The first electron miniband of a nonpolar GaN/AlGaN superlattice with five layers in 8.5 nm

At zero in-plane momentum, an electron's envelope u(z) has H = −(d/dz) p (d/dz) + V, with p = (38.1/m) meV nm² for a relative mass m. These model layers repeat without end:

layer | material | d (nm) | V (meV) | m
1 | Al0.25Ga0.75N | 1 | 400 | 0.23
2 | GaN | 2.5 | 0 | 0.2
3 | Al0.5Ga0.5N | 1.5 | 850 | 0.26
4 | GaN | 2 | 0 | 0.2
5 | Al0.1Ga0.9N | 1.5 | 160 | 0.21

Enclose miniband 1 for all Bloch vectors, in meV.

All bounds are rounded outwards (lower ones down, upper ones up). Widths, gaps and percentages come from the printed bounds.

A free (Neumann) cut lets u jump, so it can only lower the levels. A hard (Dirichlet) one forces u = 0, and can only raise them. Neither leaves any dependence on the Bloch vector. Cutting all five interfaces leaves boxes with levels V + p(jπ/d)², from j = 0 if free and j = 1 if hard. Here p ≈ 165.65, 190.50, 146.538, 190.50, 181.4286 and pπ²/d² ≈ 1634.9, 300.83, 642.79, 470.04, 795.83. Rounded outwards, the free levels start 0, 0 and the hard ones 301, 471.

Cutting through the middles of layers 1 and 3 leaves two wells.

between layers | lowest free levels ≥ | lowest hard levels ≤
1 and 3 | 106.6, 425.9 | 154.1
3 and 1 | 125.2 | 138.7, 452.0

Sorted, these put miniband 1 in [106.6, 138.7] and miniband 2 above 125.2, which doesn't separate them.

Each level is certified by a count. A layer's solution with end values u and w gives ⟨H − E⟩ = a(u² + w²) − 2buw, where q = √(|E − V|/p), a = pq cot qd and b = pq/sin qd (hyperbolic if E < V). Adding these forms gives an exact Schur complement, a cyclic matrix in which neighbouring interfaces couple by −b (the last by +b if u is antiperiodic). So the levels below E number Σ ⌊qd/π⌋, over layers with E > V, plus that matrix's negative pivots (Wittrick–Williams).

By Floquet theory the bottom of miniband 1 is the first periodic level. At E = 118.2, with p and q unrounded in the later columns:

layer | E − V | q | qd | a | b
1 | −281.8 | 1.3043 | 1.304 | 250.41 | 126.58
2 | 118.2 | 0.7877 | 1.969 | −63.17 | 162.81
3 | −731.8 | 2.2347 | 3.352 | 328.27 | 22.96
4 | 118.2 | 0.7877 | 1.575 | −0.69 | 150.06
5 | −41.8 | 0.4800 | 0.720 | 141.16 | 111.10

From the interface before layer 1, the diagonal is 391.57, 187.24, 265.10, 327.58, 140.47 and the corner entry −111.10. These rounded entries have pivots 392, 146, 83.9, 321, 0.44, of the same signs as the exact ones, so the count is 0 + 0 = 0 and the bottom is above 118.2.

The top of miniband 1 is the first antiperiodic level. At E = 122:

layer | E − V | q | qd | a | b
1 | −278 | 1.2955 | 1.295 | 249.37 | 127.02
2 | 122 | 0.8003 | 2.001 | −69.89 | 167.71
3 | −728 | 2.2289 | 3.343 | 327.43 | 23.10
4 | 122 | 0.8003 | 1.601 | −4.53 | 152.52
5 | −38 | 0.4577 | 0.686 | 139.38 | 111.95

From the interface before layer 1, the diagonal is 388.75, 179.48, 257.54, 322.90, 134.85 and the corner entry 111.95. These rounded entries have pivots 389, 138, 53.7, 313, −0.76, of the same signs as the exact ones, so the count is 0 + 1 = 1 and the top is below 122.

Bisecting on the same count gives the levels for each choice of cut:

cut at | bottom ≥ | top ≤ | excess over the last row's width | time
every interface | 0 | 301 | 8147% | –
every barrier | 106.6 | 138.7 | 779% | 0.2 s
middle of layer 1 only | 108.2 | 135.9 | 659% | 84 ms on average
middle of layer 2 only | 107.6 | 131.5 | 555% | –
middle of layer 3 only | 118.20 | 122.00 | 4.1% | –
middle of layer 4 only | 95.6 | 126.5 | 747% | –
middle of layer 5 only | 101.5 | 129.2 | 659% | –
no cut | 118.26 | 121.91 | – | 87 ms

The free cut in layer 1 loses about 10 at the bottom. Adding γu² just after it and subtracting γu² just before it changes nothing in the uncut crystal, but makes the bound 114.60 at γ = 43, 118.26 at γ = 86 and 92.00 at γ = 170 meV nm. These γ are chosen from the uncut crystal's edge state, as about half, once and twice its p(du/dz)/u ≈ 86.4 there.

With no cut, the bottom is also at most 118.27 and the top at least 121.90, so the width lies in [3.63, 3.65]. Miniband 2 starts in [137.57, 137.58], so the gap above lies in [15.66, 15.68].